Entropy of a four-state model with exclusions on the square lattice

Each site of the infinite square lattice is in one of the states a, b, c, d. Nearest neighbours may not form the pairs ad, bc, cc, cd or dd, in either order. All allowed configurations have weight 1. Bound κ = lim Z^(1/N), where Z sums these weights on a rectangle of N sites with free boundaries. The entropy per site is ln κ.

Bounds are rounded outwards (lower ones down, upper ones up). Gaps and percentages come from the printed numbers.

Let λₙ and μₙ be the growth factors of Z per row on an open strip and on a cylinder, with rows of n sites. Building Z column by column instead uses a matrix S that is symmetric, because the weights are mirror symmetric. Rayleigh's principle for S, with half of a strip as trial vector, gives κ^(n−m) ≥ λₙ/λₘ for odd m < n, and tr Sⁿ gives κⁿ ≤ μₙ for even n (Calkin–Wilf).

Each growth factor is the top eigenvalue of a transfer matrix T. Rows equivalent under spatial symmetry or exchanging a with b and c with d form one class, as do those joined by a slash, which continue alike. Entry (i, j) sums the weights of all rows of class j that can follow one of class i. Rows that are forbidden, or that nothing can follow, are left out.

Strip of 1, on a, c: T = [2 1; 1 0], so λ₁ = 1 + √2 ≈ 2.4142.
Strip of 2, on aa, ab, ac: T = [2 2 2; 2 2 2; 1 1 1], so λ₂ = 5. Closing it changes nothing, so μ₂ = λ₂.
Strip of 3, on aaa/aba, aab, aac, abd, aca, cac: T = [4 4 2 2 1 1; 4 4 2 2 1 0; 2 2 1 0 1 0; 2 2 0 1 1 0; 2 2 2 2 0 1; 2 0 0 0 1 0] maps (49, 48, 23, 23, 28, 12) to (520, 508, 245, 245, 298, 126), so 126/12 ≤ λ₃ ≤ 245/23. Numerically, λ₃ ≈ 10.609.
Cylinder of 3, on aaa, aab, aac: T = [2 6 3; 2 6 3; 1 3 2] has the characteristic factor x² − 10x + 4, so μ₃ = 5 + √21 ≈ 9.5826.
Strip of 4, on aaaa, aaab, aaac, aaba, aabb, aabd, aaca, abab, abac, abba, abbd, abdb, acac, caac, cabd: T = [2 4 2 4 2 2 2 2 2 2 2 2 2 1 0; 2 4 2 4 2 2 2 2 2 2 2 2 1 0 1; 1 2 1 2 1 0 2 1 1 1 0 1 1 0 0; 2 4 2 4 2 2 2 2 2 2 2 2 1 1 0; 2 4 2 4 2 2 2 2 2 2 2 2 0 0 1; 1 2 0 2 1 1 1 1 0 1 1 2 0 0 0; 1 2 2 2 1 1 1 1 1 1 2 1 1 1 0; 2 4 2 4 2 2 2 2 2 2 2 2 2 0 1; 1 2 1 2 1 0 1 1 1 1 0 2 1 0 0; 2 4 2 4 2 2 2 2 2 2 2 2 0 1 0; 1 2 0 2 1 1 2 1 0 1 1 1 0 0 0; 1 2 1 2 1 2 1 1 2 1 1 1 1 0 1; 1 1 1 1 0 0 1 1 1 0 0 1 1 0 0; 1 0 0 2 0 0 2 0 0 1 0 0 0 0 0; 0 2 0 0 1 0 0 1 0 0 0 2 0 0 0] maps (50, 49, 24, 49, 49, 23, 27, 50, 24, 49, 23, 27, 14, 11, 11) to (1123, 1109, 537, 1109, 1095, 521, 614, 1123, 537, 1095, 521, 614, 314, 251, 251), so 1095/49 ≤ λ₄ ≤ 251/11. Numerically, λ₄ ≈ 22.542.
Cylinder of 4, on aaaa/abab, aaab, aaac, aabb, abac, acac: T = [4 8 4 4 4 2; 4 8 4 4 4 1; 2 4 3 2 2 1; 4 8 4 4 4 0; 2 4 2 2 3 1; 2 2 2 0 2 1] maps (55, 54, 29, 53, 29, 17) to (1130, 1113, 594, 1096, 594, 351), so 594/29 ≤ μ₄ ≤ 1096/53. Numerically, μ₄ ≈ 20.583.

Each eigenvalue lies between a Rayleigh quotient and the largest ratio (Tv)ᵢ/vᵢ of a positive vector (Collatz–Wielandt), and what follows uses those enclosures unrounded, or the exact values. The table takes the best m, and gives the least gap so far in ln κ over the entropy, Δ ≈ 0.754 per site. The time at n = 5 includes finding μ₅.
n | m | κ ≥ | κ ≤ | gap/Δ | time
2 | 1 | 2.0710 | 2.2361 | 10% | <0.01 s
3 | 1 | 2.0962 | – | 8.6% | <0.01 s
4 | 3 | 2.1247 | 2.1300 | 0.33% | 0.01 s
5 | 3 | 2.1249 | – | 0.32% | 0.02 s
6 | 5 | 2.12505 | 2.12540 | 0.022% | 0.06 s
7 | 5 | 2.12505 | – | 0.022% | 0.05 s
8 | 7 | 2.125054 | 2.125084 | 0.0019% | 2 s
9 | 7 | 2.125054 | – | 0.0019% | 2 s

Parity matters here: μ₃^(1/3) = 2.1240 is below κ.

Altogether 2.125054 ≤ κ ≤ 2.125084, so 0.753797 ≤ ln κ ≤ 0.753812. Averaging each interaction independently, like Pauling, gives κ ≈ 4 × (1/2)² = 1.0000, whose logarithm lies 100% of Δ below the lower bound.